Ising model on the maple-leaf lattice, with J₁, J₁′, J₁″, Y and h

The infinite maple-leaf lattice consists of the integer points (x, y) with x + 3y not divisible by 7, with metric R² = x² + xy + y². Each site has a spin σ = ±1, and H = Σ J σᵢσⱼ + Σ Y σᵢσⱼσₖσₗ − Σ h σᵢ, counting each pair once, with couplings labelled by symmetry class. Y acts on every image of the rhombus (1,0), (0,1), (1,1), (0,2) (1/2 per site).

class | R² | example | pairs per site
1 | 1 | (1,0) to (2,0) | 1
1′ | 1 | (1,0) to (0,1) | 1
1″ | 1 | (0,1) to (1,1) | 1/2

Bound the ground-state energy per site, E₀, for (J₁, J₁′, J₁″, Y, h) = (5, 3, 1, 1, 5), (6, 5, −5, 2, 2) and (3, −3, 3, −1, 1).

With spatial averages M = ⟨σ⟩, C = ⟨σᵢσⱼ⟩ and U = ⟨σᵢσⱼσₖσₗ⟩, the energy per site is E = J₁C₁ + J₁′C₁′ + (1/2)J₁″C₁″ + (1/2)YU − hM. An inequality that holds in every state of a small cluster can be averaged over all the cluster's symmetry images. That makes it a linear constraint on these moments in any configuration, periodic or not. Below, a, b, c, … are the values on a cluster's sites, in order, and brackets give the classes of their pairs. Each step adds a constraint that the last optimum violates, and minimizes E again. The steps were picked from a wider search, with the final certificate known.

For (5, 3, 1, 1, 5), E = −5M + 5C₁ + 3C₁′ + (1/2)C₁″ + (1/2)U. Term by term, E ≥ −14 at the moments (M, C₁, C₁′, C₁″, U) = (1, −1, −1, −1, −1).
On the pair a (1,0), b (0,1) [in class 1′], L₁ = ⟨(1−a)(1−b)⟩ = 1 − 2M + C₁′ ≥ 0. It was −2 at the last optimum; now linear programming gives E ≥ −9 at (0, −1, −1, −1, −1).
On the equilateral triangle a (1,0), b (2,0), c (1,1) [all pairs in class 1], ⟨(a+b+c)²⟩ = 3 + 6C₁ ≥ 1, as the sum is odd, so L₂ = 1 + 3C₁ ≥ 0. It was −2; now E ≥ −17/3 at (0, −1/3, −1, −1, −1).
On (1,0), (0,1), (1,1) [ac in class 1; ab in 1′; bc in 1″], (a+b+c)² ≥ 1 gives L₃ = 1 + C₁ + C₁′ + C₁″ ≥ 0. It was −4/3; now E ≥ −5 at (2/3, −1/3, 1/3, −1, −1).
On (1,0), (2,0) [in class 1], L₄ = ⟨(1−a)(1−b)⟩ = 1 − 2M + C₁ ≥ 0. It was −2/3, but (1/3, −1/3, −1/3, −1/3, −1) still reaches −5.
On the rhombus a (1,0), b (0,1), c (1,1), d (0,2), add these lines, whose means follow the arrows:
  ac + bd → 2C₁
  abcd → U
Over 2⁴ states the least sum is −1, so L₅ = 1 + 2C₁ + U ≥ 0. It was −2/3; now E ≥ −14/3 at (1/3, −1/3, −1/3, −1/3, −1/3).
The certificate is E + 14/3 = (5/2)L₁ + (7/6)L₂ + (1/2)L₃ + (1/2)L₅, in which no term is negative. From above, a search of periodic cells suggests σ = −1 only where x − y ≡ 0 mod 3 (18-site cell). Per cell 12 of 18, 12 of 18 and 6 of 9 pairs are antiparallel, which matches the optimum, so E₀ = −14/3.
Relative to the ordering energy (a uniformly random configuration’s energy minus this one’s), 14/3, the gap went 200%, 93%, 21%, 7.1%, 7.1%, 0, and dropping one constraint reopens it to 36% (L₁), 50% (L₂), 14% (L₃) or 7.1% (L₅). For general couplings the multipliers are (2J₁′ − J₁″)/2 on L₁, (2J₁ + 2J₁′ − 2J₁″ − 2Y − h)/6 on L₂, J₁″/2 on L₃, (J₁″ + h − 2J₁′)/2 on L₄ and Y/2 on L₅. Varying h alone, the proof holds for 5 ≤ h ≤ 12.

For (6, 5, −5, 2, 2), E = −2M + 6C₁ + 5C₁′ − (5/2)C₁″ + U. With L₁ to L₅, E ≥ −59/6 at (0, −1/3, −1, 1, −1/3).
On the sites of L₃, (a+b−c)² ≥ 1 gives L₆ = 1 − C₁ + C₁′ − C₁″ ≥ 0. It was −2/3; now E ≥ −49/6 at (0, −1/3, −1, 1/3, −1/3).
On the sites of L₅, add:
  ab + cd → 2C₁′
  abcd → U
Over 2⁴ states the least sum is −1, so L₇ = 1 + 2C₁′ + U ≥ 0. It was −4/3; now E ≥ −43/6 at (1/3, −1/3, −1/3, 1, −1/3).
The certificate is E + 43/6 = L₁ + (8/3)L₂ + 2L₆ + L₇ + (1/2)(1 − C₁″). Take σ = −1 only where x − 4y ≡ 1, 3, 4, 6, 12, 16 mod 21 (18-site cell). Per cell 12 of 18, 12 of 18 and 0 of 9 pairs are antiparallel, which matches the optimum, so E₀ = −43/6.
Relative to the ordering energy, 43/6, the gap went 37%, 14%, 0, and dropping one constraint reopens it to 4.7% (L₁), 74% (L₂), 19% (L₆) or 14% (L₇). The simpler choice of σ = −1 only where 2x − y ≡ 1, 2, 5, 6, 10, 11 mod 14 (12-site cell) has moments (0, −1/3, −1, 1/3, 1), so the certificate's nonzero term is 1 − C₁″ = 2/3, and it lies (1/2)·(2/3) = 1/3 above the lower bound.

For (3, −3, 3, −1, 1), E = −M + 3C₁ − 3C₁′ + (3/2)C₁″ − (1/2)U. With L₁ to L₇, E ≥ −19/3 at (1/3, −1/3, 1, −1, 1).
On the sites of L₃, (b+c−a)² ≥ 1 gives L₈ = 1 − C₁ − C₁′ + C₁″ ≥ 0. It was −2/3; now E ≥ −16/3 at (1/3, −1/3, 1, −1/3, 1).
The certificate is E + 16/3 = (4/3)L₂ + (1/2)L₄ + (3/2)L₈ + (3/2)(1 − C₁′) + (1/2)(1 − U). Take σ = −1 only where x − 4y ≡ 1, 4, 5, 16, 17, 20 mod 21 (18-site cell). Per cell 12 of 18, 0 of 18 and 6 of 9 pairs are antiparallel, which matches the optimum, so E₀ = −16/3.
Relative to the ordering energy, 16/3, the gap went 19%, 0, and dropping one constraint reopens it to 50% (L₂), 13% (L₄) or 19% (L₈). As C₁″ = −1/3 + (1/3)L₂ + L₈ − (1 − C₁′), any configuration within ε of E₀ has −1/3 − (2/3)ε ≤ C₁″ ≤ −1/3 + (2/3)ε.

The searches whose results were kept took 0.4 s.